Bounds on an excitation energy: 6 electrons in 5 orbitals of ketene with its C2–O bond stretched to 2.00 Å

Ketene (C₂H₂O, SMILES C=C=O, with its heavy atoms numbered from the left), with its C2–O bond stretched from 1.16 to 2.00 Å. It lies in the yz plane. Bond lengths in Å: C1–C2 1.29. We keep 6 electrons in 5 localized RHF/6-31G orbitals, and freeze the other 16. Filled in the mean field: 1 = py(O), 2 = px(O), 3 = πx(C1–C2). Empty: 4 = py(C2), 5 = πx*(C1–C2).
H = Σ h_pq E_pq + ½ Σ (pq|rs) (E_pq E_rs − δ_qr E_ps), where E_pq = a†_p↑ a_q↑ + a†_p↓ a_q↓. It is defined by these rounded integrals, in millihartree, with h_pq = h_qp and (pq|rs) = (qp|rs) = (rs|pq). Any others are small, and are set to zero.
h11 = −2995, h22 = −3008, h33 = −1699, h44 = −1722, h55 = −1451, h14 = 140, h23 = −23, h25 = −106, h35 = 184
(11|11) = 768, (11|22) = 698, (11|33) = 197, (11|44) = 261, (11|55) = 216, (22|22) = 781, (22|33) = 196, (22|44) = 255, (22|55) = 216, (33|33) = 463, (33|44) = 427, (33|55) = 472, (44|44) = 601, (44|55) = 462, (55|55) = 505
(12|12) = 38, (14|14) = 13, (25|25) = 6, (34|34) = 14, (35|35) = 143, (45|45) = 19
(11|14) = −69, (11|25) = 42, (11|35) = −47, (22|14) = −60, (22|25) = 49, (22|35) = −47, (33|14) = 22, (33|23) = −2, (33|25) = −17, (33|35) = 5, (44|14) = 33, (44|23) = 5, (44|25) = −12, (44|35) = −106, (55|14) = 24, (55|25) = −17, (55|35) = −13
(12|15) = 3, (12|24) = −5, (14|25) = −7, (14|35) = −6, (15|45) = 2, (23|35) = −9, (25|35) = −3, (34|45) = −14

How far is the third singlet level of one symmetry above the first, and what is that state made of? Answer with proved bounds. The answer is for this Hamiltonian, not the real molecule. The exact low levels and their states were computed first, by diagonalization. No proof relies on them, but they were used to pose the problem, and help to choose the symmetry, where to start, which bounds to try or keep and when to stop. A ket such as |u22d0⟩ is the normalized, spin-adapted configuration with those occupations n1, n2, …, where u and d are single electrons that raise and lower the running spin by ½ (Condon–Shortley phases, creators in orbital order). Numbers are shown rounded, so 0.00 need not be exactly zero, and bounds are rounded outwards. Any number whose inputs aren't all shown comes from unrounded values, and a list of the lowest or largest may stop within a tie.

Setting up
Every term of H conserves the parity of n1 + n4. E₁ ≤ E₂ ≤ … are the levels of H on the 28 singlet configurations of 6 electrons with n1 + n4 even.
Measure energies from ⟨22200|H|22200⟩ = 2h11 + 2h22 + 2h33 + (11|11) + (22|22) + (33|33) + 4(11|22) + 4(11|33) + 4(22|33) − 2(12|12) = −2·2995 − 2·3008 − 2·1699 + 768 + 781 + 463 + 4·698 + 4·197 + 4·196 − 2·38 = −9104. The mean field of |22200⟩, F_pq = h_pq + Σ_r n_r [(pq|rr) − ½(pr|rq)], has F11 = −475, F22 = −477, F33 = −450, F44 = 137, F55 = 208 and F23 = −25, with the rest at most 1 in size.
The lowest diagonal energies:
  |22200⟩ at 0
  ⟨u22d0|H|u22d0⟩ = F44 − F11 − (11|44) + 2(14|14) = 137 + 475 − 261 + 2·13 = 377 (py(O) → py(C2))
  ⟨22u0d|H|22u0d⟩ = F55 − F33 − (33|55) + 2(35|35) = 208 + 450 − 472 + 2·143 = 472 (πx → πx*)
  |2u20d⟩ at 481, |22020⟩ at 558

A lower bound on E₅
The bootstrap with a penalty was tried first, without success. Bounds on E₄, E₅, E₆ and E₇ were sought with four model spaces from a greedy search, and the one below was picked for a wide gap, favouring fewer states to follow. Gershgorin's theorem, with positive weights w, comes from a square (w_g c_f ± w_f c_g)² in the amplitudes of each two coupled configurations. Outside a chosen model space, it puts H above the diagonal matrix G_f = H_ff − R_f/w_f, with R_f = Σ |H_fg| w_g over the others outside. If the model space has m configurations, then by min-max level m + 1 is at least the lowest row G_f.
Take |22200⟩, |u22d0⟩, |2u20d⟩ and |22u0d⟩ as the model space. Equal weights give:
  |22020⟩: 558 − (19 to |22002⟩ + 18 to |2ud20⟩ + 6 to |20022⟩ + 2.8 to |u20d2⟩) = 512
  |2ud20⟩: 648 − (155 to |2u02d⟩ + 75 to |20u2d⟩ + 21.2 to |20220⟩ + 48.5 to 6 others) = 348
  |u2dud⟩: 657 − (123 to |u2udd⟩ + 70.7 to |02u2d⟩ + 45 to |uudd2⟩ + 124.5 to 10 others) = 293.8
  |u2udd⟩: 789 − (127 to |02u2d⟩ + 123 to |u2dud⟩ + 93 to |u20d2⟩ + 140 to 10 others) = 306
The other 20 rows are at least 526. So E₅ ≥ 293. No weights can lift every row above a configuration's second-order energy, the lowest root of t = H_ff − Σ H_fg²/(H_gg − t), since each neighbour g needs w_g ≥ |H_fg| w_f/(H_gg − t). The lowest root, for |2ud20⟩, is t = 648 − 155²/(1025 − t) − 18²/(558 − t) − 75²/(2093 − t) − … = 550. The true limit for weights is 545 (computed), the lowest level outside the model space if every coupling is made negative. To reach a target t, start at w = 1 and keep raising each weight to the first whole number above R_f/(H_ff − t).
Take the target t = 530, which bisection finds to be the highest multiple of 10 that weights of up to 20 reach. Five rows fall short, the worst needing 300/118 = 2.5 for |2ud20⟩, 363/127 = 2.9 for |u2dud⟩ and 483/259 = 1.9 for |u2udd⟩. The weights settle at 11 for |u2dud⟩; 8 for |u2udd⟩; 6 for |22020⟩; 5 for |2ud20⟩; 3 for |22002⟩ and |u20d2⟩; 2 for |2ud02⟩, |2u02d⟩ and |02u2d⟩; 1 elsewhere. For example:
  |u2dud⟩: 657 − (123·8 to |u2udd⟩ + 71·2 to |02u2d⟩ + 254 to 11 others)/11 = 532
  |u2udd⟩: 789 − (123·11 to |u2dud⟩ + 93·3 to |u20d2⟩ + 424 to 11 others)/8 = 532
So E₅ ≥ 530.

Trial states for E₁, E₂ and E₃
The eigenvalues θ₁ ≤ θ₂ ≤ … of H in a trial space of selected configurations (Ritz values) bound the levels from above. Their unit vectors φ_k, with the largest coefficient positive, have residuals r_k = (H − θ_k)φ_k outside that space. Select |22200⟩, |u22d0⟩, |2u20d⟩ and |22u0d⟩, and follow four states. Their matrix's lower triangle:
  |22200⟩: 0
  |u22d0⟩: 0, 377
  |2u20d⟩: −1.4, −14, 481
  |22u0d⟩: 1.4, −12, 19, 472
Then θ = (0.0, 374.2, 457.0, 498.8) and |r|² = (21200, 49700, 10200, 18700). Here φ₁ = 1.00|22200⟩ + …; φ₂ = 0.99|u22d0⟩ + 0.11|2u20d⟩ + 0.10|22u0d⟩ + …; φ₃ = 0.78|22u0d⟩ − 0.62|2u20d⟩ − 0.01|u22d0⟩ + …; φ₄ = 0.77|2u20d⟩ + 0.62|22u0d⟩ − 0.15|u22d0⟩ + …. Lehmann's bound is Temple's for m states at once. If level m + 1 is at least β > θ_m, then levels 1 to m are at least the eigenvalues, in order, of the matrix L_kl = θ_k δ_kl − r_k·r_l/√((β − θ_k)(β − θ_l)). With β = 530, L11 = 0.0 − 21200/530 = −40, L22 = 374.21 − 49700/155.8 = 55, L33 = 457.0 − 10170/73.0 = 318, L44 = 498.8 − 18740/31.2 = −102, L14 = 3220/√(530·31.2) = 25, L24 = 13460/√(155.8·31.2) = 193 and L34 = 11500/√(73.0·31.2) = 240. The other entries are no larger than the last three. Its eigenvalues give E₁ ≥ −308, E₂ ≥ −40, E₃ ≥ 137 and E₄ ≥ 439. From here, aim for a window of at most 5 on E₃ − E₁.
Large residuals:
  |22002⟩: H_ff = 682, r₁ = 1.00·143 + 0.0031·24 + 0.0031·13 = 143, r₂ = −0.98, r₃ = −26, r₄ = −5.0
  |2ud02⟩: H_ff = 817, r₁ = 4.2, r₂ = −4.7, r₃ = 16, r₄ = −0.77·35 − 0.62·8 − 0.00045·4.2 = −32
  |20202⟩: H_ff = 1804, r₁ = 5.7, r₂ = −11, r₃ = 59, r₄ = −0.77·95 − 0.00045·6 = −73
  |u2udd⟩: H_ff = 789, r₁ = 10, r₂ = 0.989·54 − 0.000047·10 = 53, r₃ = −0.40, r₄ = −8.1
  |u20d2⟩: H_ff = 1086, r₁ = 0.04, r₂ = 0.989·143 − 0.10·12 = 140, r₃ = −11, r₄ = −29
  |uu2dd⟩: H_ff = 1480.5, r₁ = 12, r₂ = 52, r₃ = 58, r₄ = −0.774·94.3 − 0.15·63.7 − 0.00045·12 = −82.5
  |ud2ud⟩: H_ff = 1575.5, r₁ = 6.8, r₂ = 33, r₃ = 40, r₄ = −0.77·64.3 − 0.15·41 − 0.00045·7 = −56
  |02220⟩: H_ff = 1575, r₁ = 13, r₂ = 0.989·144.2 − 0.000047·13 = 143, r₃ = −1.1, r₄ = −22
This step's goal is to bring the window on E₃ below 2.3. Steps of up to six configurations were tried, but the best of each size falls short of that, so settle for a smaller one. Add all but |u2udd⟩, |u20d2⟩ and |02220⟩, the best five of these for the windows on E₁ and E₃. Then θ = (−29.12, 370.36, 444.19, 484.75) and |r|² = (377, 45600, 1030, 2270). With β = 530, L11 = −29.116 − 377/559 = −29.79, L22 = 370.364 − 45600/159.6 = 84.6, L33 = 444.192 − 1033/85.8 = 432.15, L44 = 484.75 − 2270.7/45.25 = 434.57, L12 = −2464/√(559·159.6) = −8.25, L23 = −2400/√(159.6·85.8) = −20.5 and L24 = 6540/√(159.6·45.25) = 77. The other entries are no larger than the last three. Its eigenvalues give E₁ ≥ −30.58, E₂ ≥ 68, E₃ ≥ 431.4 and E₄ ≥ 452.4. Choosing by |r₄| gives θ = (−0.18, 343.32, 445.82, 484.66), |r|² = (21000, 23700, 1460, 1550), E₁ ≥ −41.2, E₃ ≥ 428.77.
Large residuals:
  |22020⟩: H_ff = 558, r₁ = 10, r₂ = −2.0, r₃ = 9.7, r₄ = −14
  |2ud20⟩: H_ff = 648, r₁ = −0.15, r₂ = 0.78, r₃ = 12, r₄ = 9.8
  |2u02d⟩: H_ff = 1025, r₁ = −0.09, r₂ = 0.75, r₃ = 12, r₄ = 9.3
  |u20d2⟩: H_ff = 1086, r₁ = −0.10, r₂ = 141, r₃ = 10, r₄ = −27
  |uudd2⟩: H_ff = 1835.5, r₁ = −1.0, r₂ = 6.7, r₃ = 5.5, r₄ = 18
  |u02d2⟩: H_ff = 3502, r₁ = −2.2, r₂ = −4.1, r₃ = 16, r₄ = 13
  |02220⟩: H_ff = 1575, r₁ = 13, r₂ = 142, r₃ = 5.2, r₄ = −15
  |02u2d⟩: H_ff = 2074, r₁ = −0.18, r₂ = −10, r₃ = −7.9, r₄ = 12
  |0u22d⟩: H_ff = 3377, r₁ = 2.3, r₂ = 2.4, r₃ = −11, r₄ = −9.3
This step's goal is to bring the window on E₃ below 3.2. Steps of up to six configurations, each size from its own list, were tried, but the set picked at each size, by its own windows on E₁ and E₃, falls short of that, though another set would have met it. The step taken has one more, so as not to split a near-tie in the estimates. Add all but |u20d2⟩ and |02u2d⟩, the best seven of these for the windows on E₁ and E₃. Then θ = (−29.406, 353.625, 441.124, 480.611) and |r|² = (108, 25100, 319, 1010). With β = 530, L11 = −29.4057 − 108/559 = −29.599, L22 = 353.6254 − 25100/176 = 211, L33 = 441.1243 − 319/88.9 = 437.54, L44 = 480.611 − 1013/49.4 = 460.1, L12 = −781/√(559·176) = −2.5, L23 = −1510/√(176·88.9) = −12 and L24 = 3930/√(176·49.4) = 42.1. The other entries are no larger than the last three. Its eigenvalues give E₁ ≥ −29.627, E₂ ≥ 203, E₃ ≥ 438.17 and E₄ ≥ 467.0. Choosing by |r₃| gives θ = (−29.297, 343.256, 441.0203, 480.055), |r|² = (265, 23400, 227, 683), E₁ ≥ −29.986, E₃ ≥ 437.957.

Result
The states that were shown but not kept give E₃ ≤ 441.021.
E₃ lies in [438.17, 441.021] and E₁ lies in [−29.627, −29.405]. So the excitation energy, E₃ − E₁, is between 438.17 + 29.405 = 467.575 and 441.021 + 29.627 = 470.648, or in [12.72, 12.81] eV. Diagonalization gives E₃ − E₁ = 470.36 (computed).

The state of E₃
Here φ₁ = 0.98|22200⟩ − 0.20|22002⟩ − 0.02|22020⟩ − 0.01|22u0d⟩ + …; φ₂ = 0.99|u22d0⟩ − 0.12|02220⟩ + 0.10|22u0d⟩ − 0.05|uu2dd⟩ + …; φ₃ = 0.79|2u20d⟩ − 0.57|22u0d⟩ − 0.11|2ud20⟩ − 0.10|22020⟩ + …; φ₄ = 0.79|22u0d⟩ + 0.57|2u20d⟩ + 0.17|22020⟩ − 0.10|u22d0⟩ + …. As E₂ ≤ 353.626 and E₄ ≥ 467, every other level is at least 25.8 from θ₃. The part of φ₃ on those levels is then at most |r| over that distance, so φ₃ is within arcsin(17.9/25.88) = 0.77 radians of the true state. Angles obey the triangle inequality, so in the true state these configurations have the weights:
  |2u20d⟩: cos²(arccos 0.792 ± 0.77), in [0.02, 1.00]
  |22u0d⟩: cos²(arccos 0.573 ± 0.77), in [0.00, 0.97]
The bootstrap bounds an operator from below by writing it, at fixed electron number and spin, as a constant plus spin-summed squares |O|² = O†O of combinations of aa, a†a† or a†a (the P, Q and G conditions). Its certificates are checked exactly but not printed. The bootstrap of H itself was also solved along the way, and gives the unused bound E₁ ≥ −29.6, which is tighter than the −29.627 used above.

A second case: 6 electrons in 5 orbitals of ketene with its C1–C2–O angle at 125°

Ketene (C₂H₂O, SMILES C=C=O, with its heavy atoms numbered from the left), with its C1–C2–O angle set to 125°. Bond lengths in Å: C1–C2 1.29; C1–H5 1.07. We keep 6 electrons in 5 localized RHF/6-31G orbitals, and freeze the other 16. Filled in the mean field: 1 = σ(C1–H5), 2 = p(O), 3 = π(C1–C2). Empty: 4 = π*(C1–C2), 5 = σ*(C1–H5).
Now H has these integrals:
h11 = −2559, h22 = −2290, h33 = −2259, h44 = −1939, h55 = −1656, h15 = −214, h23 = −98, h24 = 30, h34 = −64
(11|11) = 686, (11|22) = 202, (11|33) = 402, (11|44) = 364, (11|55) = 642, (22|22) = 723, (22|33) = 295, (22|44) = 392, (22|55) = 205, (33|33) = 471, (33|44) = 457, (33|55) = 397, (44|44) = 496, (44|55) = 361, (55|55) = 649
(12|12) = 2, (13|13) = 23, (14|14) = 19, (15|15) = 158, (23|23) = 13, (24|24) = 70, (25|25) = 1, (34|34) = 128, (35|35) = 15, (45|45) = 14
(11|15) = 3, (11|23) = −26, (11|24) = −50, (11|34) = 103, (22|15) = 31, (22|23) = 14, (22|24) = 135, (22|34) = −74, (33|15) = 83, (33|23) = 2, (33|24) = −54, (33|34) = 19, (44|15) = 76, (44|23) = 18, (44|24) = −33, (44|34) = −38, (55|15) = −13, (55|23) = −24, (55|24) = −47, (55|34) = 101
(12|13) = −6, (12|14) = −5, (12|25) = 1, (12|35) = −4, (12|45) = −4, (13|14) = 20, (13|25) = −4, (13|35) = 16, (13|45) = 15, (14|25) = −4, (14|35) = 14, (14|45) = 14, (15|23) = −7, (15|24) = −12, (15|34) = 35, (23|24) = −7, (23|34) = −38, (24|34) = −5, (25|35) = −3, (25|45) = −3, (35|45) = 14

How far is the third singlet level of one symmetry above the first, and what is that state made of? Answer with proved bounds. Again the exact levels and states were used to pose the problem, and help to choose the symmetry, where to start, which bounds to try or keep and when to stop.

Setting up
Every term of H conserves the parity of n1 + n5. E₁ ≤ E₂ ≤ … are the levels of H on the 28 singlet configurations of 6 electrons with n1 + n5 even.
Measure energies from ⟨22200|H|22200⟩ = 2h11 + 2h22 + 2h33 + (11|11) + (22|22) + (33|33) + 4(11|22) + 4(11|33) + 4(22|33) − 2(12|12) − 2(13|13) − 2(23|23) = −2·2559 − 2·2290 − 2·2259 + 686 + 723 + 471 + 4·202 + 4·402 + 4·295 − 2·2 − 2·23 − 2·13 = −8816. The mean field of |22200⟩ has F11 = −690, F22 = −588, F33 = −430, F44 = 270, F55 = 658 and F23 = −128.
The lowest diagonal energies:
  |22200⟩ at 0
  ⟨22ud0|H|22ud0⟩ = F44 − F33 − (33|44) + 2(34|34) = 270 + 430 − 457 + 2·128 = 499 (π → π*)
  ⟨2u2d0|H|2u2d0⟩ = F44 − F22 − (22|44) + 2(24|24) = 270 + 588 − 392 + 2·70 = 606 (p(O) → π*)
  |22020⟩ at 795, |2ud20⟩ at 862

A lower bound on E₄
The bootstrap with a penalty was tried first, without success. Bounds on E₄, E₅, E₆ and E₇ were sought with four model spaces from a greedy search, and the one below was picked for a wide gap, favouring fewer states to follow. Another on E₄ reached β = 653 (computed), but the simpler proof is kept.
Take |22200⟩, |22ud0⟩ and |2u2d0⟩ as the model space. Equal weights give:
  |22020⟩: 795 − (158 to |02022⟩ + 126 to |2ud20⟩ + 61 to |u2udd⟩ + 93 to 9 others) = 357
  |2ud20⟩: 862 − (158 to |0ud22⟩ + 143 to |20220⟩ + 126 to |22020⟩ + 197 to 13 others) = 238
The other 23 rows are at least 618. So E₄ ≥ 238. The lowest root, for |2ud20⟩, is t = 862 − 126²/(795 − t) − 143²/(1507 − t) − 158²/(2634 − t) − … = 681. The true limit for weights is 653 (computed).
Take the target t = 630, which bisection finds to be the highest multiple of 10 that weights of up to 20 reach. Three rows fall short, needing 438/165 = 2.7 for |22020⟩, 624/232 = 2.7 for |2ud20⟩ and 530/518 = 1.0 for |u2dud⟩. The weights settle at 16 for |22020⟩; 15 for |2ud20⟩; 4 for |u2dud⟩, |u2udd⟩ and |20220⟩; 3 for |ud2ud⟩ and |uu2dd⟩; 2 for 7 more; 1 elsewhere. For example:
  |22020⟩: 795 − (126·15 to |2ud20⟩ + 158·2 to |02022⟩ + 423 to 10 others)/16 = 631
  |2ud20⟩: 862 − (126·16 to |22020⟩ + 143·4 to |20220⟩ + 748 to 14 others)/15 = 640
So E₄ ≥ 630.

Trial states for E₁, E₂ and E₃
Select |22200⟩, |22ud0⟩ and |2u2d0⟩, and follow three states. Their matrix's lower triangle:
  |22200⟩: 0
  |22ud0⟩: 0, 499
  |2u2d0⟩: 0, 100, 606
Then θ = (0.0, 439.1, 665.91) and |r|² = (51100, 60800, 74600). Here φ₁ = 1.00|22200⟩; φ₂ = 0.86|22ud0⟩ − 0.51|2u2d0⟩; φ₃ = 0.86|2u2d0⟩ + 0.51|22ud0⟩. With β = 630, which isn't above θ₃, there's no bound yet.
Large residuals:
  |22020⟩: H_ff = 795, r₁ = 128, r₂ = −97, r₃ = 4.7
  |2ud20⟩: H_ff = 862, r₁ = 7.1, r₂ = −29, r₃ = −0.86·43 − 0.51·59 = −67
  |20220⟩: H_ff = 1507, r₁ = 70, r₂ = 131, r₃ = −0.858·238 + 0.51·9.9 = −199
  |ud2ud⟩: H_ff = 1306, r₁ = 16, r₂ = 14, r₃ = −0.86·41 − 0.51·7.8 = −39
  |02202⟩: H_ff = 1779, r₁ = 158, r₂ = 0, r₃ = 0
  |02ud2⟩: H_ff = 2279, r₁ = 0, r₂ = 0.86·158 = 136, r₃ = 81
  |0u2d2⟩: H_ff = 2377, r₁ = 0, r₂ = −81, r₃ = 0.86·158 = 136
Add all but |ud2ud⟩ and |02202⟩, the best five of these for the windows on E₁, E₂ and E₃. Then θ = (−24.7, 383.1, 570.8) and |r|² = (28600, 9580, 10300). With β = 630, L11 = −24.7 − 28600/655 = −68, L22 = 383.14 − 9580/246.86 = 344.33, L33 = 570.8 − 10295/59.2 = 396.9, L12 = −999/√(655·246.86) = −2.5, L13 = −608/√(655·59.2) = −3.1 and L23 = −898/√(246.86·59.2) = −7.4. Its eigenvalues give E₁ ≥ −69, E₂ ≥ 343.3 and E₃ ≥ 397. Choosing by |r₃| gives θ = (−3.9, 407.0, 576.5), |r|² = (45800, 17900, 9860), E₁ ≥ −81.7, E₂ ≥ 312.3, E₃ ≥ 411.8. From here, aim for a window of at most 20 on E₃ − E₁.
Large residuals:
  |u220d⟩: H_ff = 1022, r₁ = −1.4, r₂ = 49, r₃ = 10
  |u2udd⟩: H_ff = 1394, r₁ = 26, r₂ = 13, r₃ = 18
  |u202d⟩: H_ff = 1818, r₁ = 1.7, r₂ = 35, r₃ = 18
  |ud2ud⟩: H_ff = 1306, r₁ = 16, r₂ = 17, r₃ = −30
  |02202⟩: H_ff = 1779, r₁ = 156, r₂ = 9.1, r₃ = 10
  |02022⟩: H_ff = 2576, r₁ = −26, r₂ = 45, r₃ = 25
  |0ud22⟩: H_ff = 2634, r₁ = −6.5, r₂ = 13, r₃ = 66
  |00222⟩: H_ff = 3270, r₁ = −7.5, r₂ = −31, r₃ = 51
This step's goal is to bring the window on E₃ below 9.2. Steps of up to six configurations were tried, but the best of each size falls short of that, so settle for a smaller one. Add all but |u220d⟩, |u2udd⟩ and |u202d⟩, the best five of these for the windows on E₁ and E₃. Then θ = (−38.8, 381.4, 565.6) and |r|² = (3210, 5970, 1670). With β = 630, L11 = −38.8 − 3210/669 = −43.6, L22 = 381.41 − 5970/249 = 357.4, L33 = 565.61 − 1670/64.4 = 539.7, L12 = −254/√(669·249) = −0.62, L13 = −628/√(669·64.4) = −3.0 and L23 = −1010/√(249·64.4) = −8.0. Its eigenvalues give E₁ ≥ −43.7, E₂ ≥ 357.0 and E₃ ≥ 540.0. Choosing by |r₃| gives θ = (−25.7, 381.3, 565.2), |r|² = (26900, 6020, 1430), E₁ ≥ −66.8, E₃ ≥ 543.5.
The largest |r| are 49 on |u220d⟩, 49 on |u2dud⟩ and 36 on |u202d⟩. Totals above each cut:
  above 30: four configurations, gain 2.0, 5.4, 0.69, share 74%, 79%, 40%
  above 10: 11 configurations, gain 2.5, 6.3, 1.6, share 99.97%, 99.4%, 97%
  above 1: 14 configurations, gain 2.5, 6.3, 1.6, share 99.998%, 99.993%, 99.999%
Here the gains are second-order estimates, and the shares are parts of |r|², for each state in turn. This step's goal is to bring the window on E₃ below 13.9. Of the cuts on |r| that were tried (30, 20 and 10), take the highest that meets the goal. Add all above 20, and then any whose new residuals are above it, which takes the trial space from 13 to 19 configurations. Then θ = (−40.93, 376.11, 564.22) and |r|² = (465, 1290, 334). With β = 630, L11 = −40.9297 − 465/671 = −41.62, L22 = 376.105 − 1291/254 = 371.02, L33 = 564.22 − 334/65.8 = 559.1, L12 = −143/√(671·254) = −0.35, L13 = −111/√(671·65.8) = −0.53 and L23 = −144/√(254·65.8) = −1.1. Its eigenvalues give E₁ ≥ −41.63, E₂ ≥ 371.0 and E₃ ≥ 559.1.

Result
E₃ lies in [559.1, 564.22] and E₁ lies in [−41.63, −40.92]. So the excitation energy, E₃ − E₁, is between 559.1 + 40.92 = 600.02 and 564.22 + 41.63 = 605.85, or in [16.32, 16.49] eV. Diagonalization gives E₃ − E₁ = 605.2 (computed).

The state of E₃
Here φ₁ = 0.98|22200⟩ − 0.16|22020⟩ − 0.09|02202⟩ − 0.05|20220⟩ + …; φ₂ = 0.78|22ud0⟩ − 0.55|2u2d0⟩ + 0.24|22020⟩ − 0.12|20220⟩ + …; φ₃ = 0.73|2u2d0⟩ + 0.46|22ud0⟩ + 0.40|2ud20⟩ + 0.24|20220⟩ + …. As E₂ ≤ 376.11 and E₄ ≥ 630, every other level is at least 65.7 from θ₃. The part of φ₃ on those levels is then at most |r| over that distance, so φ₃ is within arcsin(18.3/65.78) = 0.29 radians of the true state. Angles obey the triangle inequality, so in the true state these configurations have the weights:
  |2u2d0⟩: cos²(arccos 0.729 ± 0.29), in [0.25, 0.80]
  |22ud0⟩: cos²(arccos 0.457 ± 0.29), in [0.03, 0.48]
  |2ud20⟩: cos²(arccos 0.399 ± 0.29), in [0.01, 0.42]